A particle in a polyiamond of 21 triangles

▲A ▼B ▲C ▼D ▲E ▼F ▲G ··
▼H ▲I ▼J ▲K ▼L ▲M ▼N ▲O
·· ▼P ▲Q ▼R ▲S ▼T ▲U ··

These equilateral triangles of side 1 are joined along their common edges. Bound the lowest eigenvalue λ₁ of the continuum −∇² with hard walls. Then enclose the next levels.

Bounds are rounded outwards (lower ones down, upper ones up), and the tabulated levels μ are rounded down. Gaps and ratios come from the printed bounds.

The area is 21√3/4, so Faber–Krahn gives λ₁ ≥ 1.998. Along the three lattice directions, chord lengths ℓ are at most (4, 3, 3) in C, D, E, I, J, K, L and M; (3, 3, 3) in P, Q, R, S and T; (4, 3, 2) in A, B, F, G, H and N. Each chord costs at least π²/ℓ², |∇ψ|² is 2/3 of the three squared derivatives' sum, and no triangle, listed or not, has a smaller Σ1/ℓ² than the first, so λ₁ ≥ (2π²/3)(1/16 + 1/9 + 1/9) ≥ 1.873.

Crouzeix–Raviart functions are linear on each triangle and match only at edge midpoints. Their lowest level μ obeys μu = 16u − 4s, where s sums u over the other edges of an edge's two triangles. By Collatz–Wielandt, the largest s/u for any positive u on the 25 inner edges bounds μ from below:

edge | u | s | s/u ≤
AB | 13 | 12 + 31 = 43 | 3.308
AH | 12 | 13 + 28 = 41 | 3.417
BC | 31 | 13 + 37 + 57 = 107 | 3.452
CD | 37 | 31 + 57 + 40 = 128 | 3.460
CJ | 57 | 31 + 37 + 55 + 75 = 198 | 3.474
DE | 40 | 37 + 36 + 66 = 139 | 3.475
EF | 36 | 40 + 66 + 18 = 124 | 3.445
EL | 66 | 40 + 36 + 81 + 72 = 229 | 3.470
FG | 18 | 36 + 26 = 62 | 3.445
GN | 26 | 18 + 50 + 22 = 90 | 3.462
HI | 28 | 12 + 55 + 30 = 97 | 3.465
IJ | 55 | 57 + 28 + 30 + 75 = 190 | 3.455
IP | 30 | 28 + 55 + 20 = 103 | 3.434
JK | 75 | 57 + 55 + 81 + 67 = 260 | 3.467
KL | 81 | 66 + 75 + 67 + 72 = 280 | 3.457
KR | 67 | 75 + 81 + 37 + 40 = 233 | 3.478
LM | 72 | 66 + 81 + 50 + 53 = 250 | 3.473
MN | 50 | 26 + 72 + 53 + 22 = 173 | 3.460
MT | 53 | 72 + 50 + 35 + 26 = 183 | 3.453
NO | 22 | 26 + 50 = 76 | 3.455
PQ | 20 | 30 + 37 = 67 | 3.350
QR | 37 | 67 + 20 + 40 = 127 | 3.433
RS | 40 | 67 + 37 + 35 = 139 | 3.475
ST | 35 | 53 + 40 + 26 = 119 | 3.400
TU | 26 | 53 + 35 = 88 | 3.385

So μ ≥ 16 − 4×233/67 = 140/67, from KR. Liu's bound 1/λ₁ ≤ 1/μ + (0.1893h)² allows for what such functions miss on triangles of side h. With h = 1 it gives λ₁ ≥ 1.943. From above, take a continuous piecewise linear ψ with these values on the lattice with h = 1/2, where dots lie on the wall:

     ·   ·   ·   ·   ·   ·   ·
   ·   4   8  10  10   8   5   ·
 ·   4  10  15  17  16  11   5   ·
   ·   7  14  19  19  15   9   3   ·
     ·   8  14  16  15  10   ·   ·   ·
       ·   6   9   9   7   3   ·
         ·   ·   ·   ·   ·   ·   ·

With Σψ² = 3780 and Σψψ′ = 9720 over neighbouring pairs, λ₁ ≤ 32(11340 − 9720)/(11340 + 9720) ≤ 2.462. On finer meshes, the same two methods give:

h | edges | μ | lower | upper | gap/upper | time
1/2 | 113 | 2.272 | 2.226 | 2.453 | 9.3% | 20 ms
1/4 | 478 | 2.310 | 2.298 | 2.370 | 3.0% | 30 ms
1/8 | 1964 | 2.3243 | 2.321 | 2.345 | 1.0% | 50 ms
1/16 | 7960 | 2.3294 | 2.3286 | 2.3371 | 0.36% | 0.9 s (also bounding λ₂ to λ₉)

The finest mesh also proves λ₂ ≥ ρ = 4.8. For a normalized trial state u of energy Λ < ρ and a field σ with div σ = −Λu, let η² = ∫|σ − ∇u|². Lehmann–Goerisch gives 1/λ₁ ≤ 1/Λ + ρη²/(Λ²(ρ − Λ)).

degree | triangles | η² | lower | upper Λ | gap/upper | time
2 | 84 | 0.0126 | 2.317 | 2.342 | 1.1% | 10 ms
4 | 84 | 0.00314 | 2.3286 | 2.33474 | 0.26% | 20 ms
2 | 120, graded | 0.00225 | 2.3304 | 2.33482 | 0.19% | 30 ms
4 | 156, graded | 1.5×10⁻⁵ | 2.332763 | 2.332793 | 0.0013% | 50 ms

With λ₆ ≥ 13.4 and five trial states of degree 4, the matrix form of the same bound gives:

level | Liu, h = 1/16 | lower | upper | upper over λ₁'s
2 | 4.805 | 4.82012 | 4.82029 | 2.07
3 | 6.748 | 6.75845 | 6.75847 | 2.90
4 | 8.664 | 8.69911 | 8.69971 | 3.73
5 | 9.647 | 9.67028 | 9.67042 | 4.15